A Peierls distortion of the extended Hubbard model on the two-leg ladder at n = 1

Spin-½ electrons move on an infinite one-dimensional lattice with sites A, B, C and D in each cell. Each cell's bonds, with the far end's cell offset in brackets, are of two types:
  α (legs): A–C, B–D, C–A(1), D–B(1), with t = 1, V = 3
  β (rungs): A–B, C–D, with t = 0.5, V = 1.5
Each site has three bonds.

  H = Σ_bonds [−t T_ij + V q_i q_j] + Σ_sites (U/2) q_i²,

with T_ij = Σ_σ (c†_iσ c_jσ + h.c.) and q_i = n_i − 1. Here U = 12. There is n = 1 electron per site, and e is the ground-state energy per site. A static distortion multiplies t by 1 + u on A–C and D–B(1), and by 1 − u on B–D and C–A(1), at an elastic cost Ku² per site, with |u| ≤ 1. For which K does the minimum of Φ = e(u) + Ku² provably lie at u ≠ 0, and where?

Bounds on e, Φ and |u| are rounded outwards (lower ones down, upper ones up), and the limits on K down. Gaps come from the printed numbers.

Lower bounds come from Anderson's argument. In a symmetry-averaged state equivalent terms have equal means, so one cell of H has the same mean as any cluster operator h with the same total coefficient for each type of term. That mean is at least the lowest level of h over all particle numbers. All sites are equivalent. At u ≠ 0 only the symmetries that keep the distortion count, so some types split. The coefficients are optimized on the sites A0 C0 D0 A1, and then on A0 B0 C0 D0 A1 B1 C1 D1, there with T_ij and S_i·S_j allowed on further pairs (S_i the spin at i), in 8 s a point. Sites are named by position, so B1 is site B of cell 1. Upper bounds are from matrix-product states of bond dimension up to 56. The gap between the two is given relative to the energy 0.3045 that the undistorted trial state gains over uncorrelated sites, filled at random so as to minimize just the on-site terms. These have energy 0.

At u = 0, with sites numbered from 1 as listed, the coefficients on four sites round to
  h = −4(T_12 + T_24)/2 − T_23 + 2.82(q_1² + q_4²)/2 + 21.16 q_2² + 0.02 q_3² + 12(q_1 q_2 + q_2 q_4)/2 + 3 q_2 q_3.
With 0, 1, 2, … electrons the lowest levels are about 39.00, 2.53, −0.95, −1.625, −1.627, −1.625, −0.95, 2.53, 39.00. The proved minimum gives e ≥ −1.6267/4 ≥ −0.4067.

At u = 0.5, the coefficients on four sites round to
  h = −3 T_12 − T_24 − T_23 + 4.56 q_1² + 19.04 q_2² + 0.03 q_3² + 0.37 q_4² + 6 q_1 q_2 + 6 q_2 q_4 + 3 q_2 q_3.
The levels are about 39.00, 4.52, −2.068, −2.066, −2.063, −2.066, −2.068, 4.52, 39.00. The proved minimum gives e ≥ −2.0685/4 ≥ −0.5172. A separate certificate, not shown, has less rounded coefficients, and its own minimum over all particle numbers gives −0.5160.

The table's other lower bounds, including all those on 8 sites, come from separate certificates that are not shown. Unless stated otherwise, what follows uses the better lower bound in each row.
u | lower bound, 4 sites | lower bound, 8 sites | upper bound | gap
0 | −0.4067 | −0.3459 | −0.3045 | 14%
0.1 | −0.4103 | −0.3535 | – | –
0.2 | −0.4215 | −0.3747 | −0.3518 | 7.5%
0.3 | −0.4432 | −0.4062 | −0.3899 | 5.4%
0.4 | −0.4755 | −0.4454 | −0.4333 | 4.0%
0.5 | −0.5160 | −0.4904 | −0.4814 | 3.0%
0.6 | −0.5631 | −0.5403 | −0.5335 | 2.2%
0.8 | −0.6733 | −0.6529 | −0.6485 | 1.4%
1 | −0.8019 | −0.7808 | – | –

The lattice distorts if some trial state has Φ below the lower bound at u = 0:
  u = 0.2: (−0.3459 + 0.3518)/0.2² proves it for K < 0.147
  u = 0.3: (−0.3459 + 0.3899)/0.3² proves it for K < 0.488
  u = 0.4: (−0.3459 + 0.4333)/0.4² proves it for K < 0.546
  u = 0.5: (−0.3459 + 0.4814)/0.5² proves it for K < 0.542
  u = 0.6: (−0.3459 + 0.5335)/0.6² proves it for K < 0.521
  u = 0.8: (−0.3459 + 0.6485)/0.8² proves it for K < 0.472
So u ≠ 0 for every K < 0.546. The bound from four sites would reach K < 0.377. If the trial energy at u = 0 were exact, the limit would be 1.182.

A symmetry reverses u, and e is concave in u since H is linear in it. So between grid points e lies above the chords of the lower bounds. At K = 0.44 the best trial state has Φ ≤ −0.5335 + 0.44 × 0.6² ≤ −0.3751.
range of u | slope of the chord | Φ is at least | verdict
0 to 0.1 | −0.076 | −0.3492 | excluded
0.1 to 0.2 | −0.212 | −0.3571 | excluded
0.2 to 0.3 | −0.315 | −0.3666 | excluded
0.3 to 0.4 | −0.392 | −0.3750 | excluded
0.4 to 0.5 | −0.45 | −0.3804 | possible
0.5 to 0.6 | −0.499 | −0.3824 | possible
0.6 to 0.8 | −0.563 | −0.3826 | possible
0.8 to 1 | −0.6395 | −0.3713 | excluded
Solving for the crossings, and rounding outwards, leaves 0.4 ≤ |u| ≤ 0.78.

At K = 0.3, u = 0.8 gives Φ ≤ −0.4565, which leaves 0.75 ≤ |u| ≤ 1. At K = 0.9, u = 0.2 gives Φ ≤ −0.3158, which leaves |u| ≤ 0.35. At K = 3, u = 0 gives Φ ≤ −0.3045, which leaves |u| ≤ 0.14.